A four-state model of the dipole moment μ_z of bromomethane, bounded by hand

Bromomethane, H₃CBr, has C–Br in that order along the threefold axis z, and one H in the yz plane. It has C–H = 1.10 Å, C–Br = 1.95 Å and ∠HCBr = 108°. Take the Coulomb Hamiltonian Ĥ of 10 electrons (34 more are frozen) in 8 orbitals: 5e⁴ 10a₁² 6e⁴ of Hartree–Fock (RHF) in cc-pVDZ, and the lowest 3 of the 4 virtual combinations closest to the STO-3G space. A is the dipole moment μ_z, Σqz over all charges q, about the centre of nuclear charge (in D).

Keep only the RHF determinant Φ and the normalized parts 10a₁² → 11a₁² of ĤΦ, 10a₁ → 11a₁ of AΦ and 5e² → 7e² of ĤΦ. In that order, rounding defines a finite model. With rows separated by semicolons, the energy above Φ's, in 0.01 Eh, is
H = [0, 11, 0, 18; 11, 100, 9, 0; 0, 9, 58, 0; 18, 0, 0, 174],
and A = −2.125 + 0.1B, with
B = [0, 0, 58, 0; 0, 34, 58, 0; 58, 58, 17, 0; 0, 0, 0, 12].
Enclose ⟨B⟩ in the lowest eigenvector ψ of H, whose eigenvalue is E₀. Bounds are rounded outwards.

The bounds on s² and 2sΔ, and the second proof's energy U, are rounded up before they are used. Widths and the percentage come from the printed numbers.

Without its first row and column, H has Gershgorin discs that start at 100 − 9 = 91, 58 − 9 = 49 and 174. By interlacing, its second eigenvalue is at least β = 49. The discs of B give −99 ≤ B ≤ 133. A trial vector with mean energy U and variance σ² is within an angle of ψ whose sine s obeys s² ≤ σ²/(σ² + (β − U)²). If B has mean b and variance Δ² in it, splitting ψ along and across it gives b − 2sΔ − s²(b + 99) ≤ ⟨B⟩ ≤ b + 2sΔ + s²(133 − b).

Φ itself has U = b = 0, σ² = 11² + 18² = 445 and Δ² = 58² = 3364. So s² ≤ 445/(445 + 49²) ≈ 0.157, 2sΔ ≤ 46.0, and ⟨B⟩ lies in [−62, 67].

First-order perturbation theory gives (1, −11/100, 0/58, −18/174), and 20 times that rounds to v = (20, −2, 0, −2). Then v·v = 408, Hv = (−58, 20, −18, 12) and Bv = (0, −68, 1044, −24), so U = −1224/408 ≈ −3.00000, σ² = 4232/408 − U² ≈ 1.3725, b = 184/408 ≈ 0.451 and Δ² = 1095136/408 − b² ≈ 2684. So s² ≤ 1.3725/(1.3725 + 52²) ≈ 0.000508, 2sΔ ≤ 2.34, and ⟨B⟩ lies in [−2.0, 2.9].

Correcting each entry but the first by its residual over H_ii − U gives (20, −2 − 14/103, 18/61, −2 − 6/177), and 5 times that rounds to v = (100, −11, 1, −10). Then v·v = 10222, Hv = (−301, 9, −41, 60) and Bv = (58, −316, 5179, −120), so U = −30840/10222 ≈ −3.017022, σ² = 95963/10222 − U² ≈ 0.28547, b = 15655/10222 ≈ 1.532 and Δ² = 26939661/10222 − b² ≈ 2633. So s² ≤ 0.28547/(0.28547 + 52.017²) ≈ 0.000106, 2sΔ ≤ 1.06, and ⟨B⟩ lies in [0.4, 2.7].

A second proof needs no gap. If H + λB − L is positive, its mean in ψ gives λ⟨B⟩ ≥ L − E₀ ≥ L − U, with U = −3.017 from the last v. Each L is just under the lowest eigenvalue of H + λB, found numerically, at the best of 12 round λ of each sign. For λ = 0.01 and L = −3.0034 that matrix is [3.0034, 11, 0.58, 18; 11, 103.3434, 9.58, 0; 0.58, 9.58, 61.1734, 0; 18, 0, 0, 177.1234]. Eliminating from the last row up, exactly but shown rounded, leaves [1.17417, 11, 0.58; 11, 103.3434, 9.58; 0.58, 9.58, 61.1734], then [1.16867, 10.90917; 10.90917, 101.84313], and finally 1.16867 − 10.90917²/101.84313 ≈ 0.0001. All pivots are positive, so ⟨B⟩ ≥ (−3.0034 + 3.017)/0.01 = 1.36.

For λ = −0.01 and L = −3.046 that matrix is [3.046, 11, −0.58, 18; 11, 102.706, 8.42, 0; −0.58, 8.42, 60.876, 0; 18, 0, 0, 176.926]. Eliminating from the last row up, exactly but shown rounded, leaves [1.21473, 11, −0.58; 11, 102.706, 8.42; −0.58, 8.42, 60.876], then [1.2092, 11.08022; 11.08022, 101.5414], and finally 1.2092 − 11.08022²/101.5414 ≈ 0.0001. All pivots are positive, so ⟨B⟩ ≤ (−3.046 + 3.017)/(−0.01) = 2.9.

The second proof's interval is 1.5 times narrower than the first proof's best. Together they put ⟨B⟩ in [1.36, 2.7], and this model's ⟨A⟩ in [−1.989, −1.855] D. Diagonalization (uncertified) gives E₀ = −3.0202, a second eigenvalue of 56.2 against β = 49, and ⟨B⟩ = 2.129, of whose size the width is 63%. With all ¹A′ states of these orbitals, ⟨A⟩ would be −1.85; the bounds cover neither the truncation nor the rounding.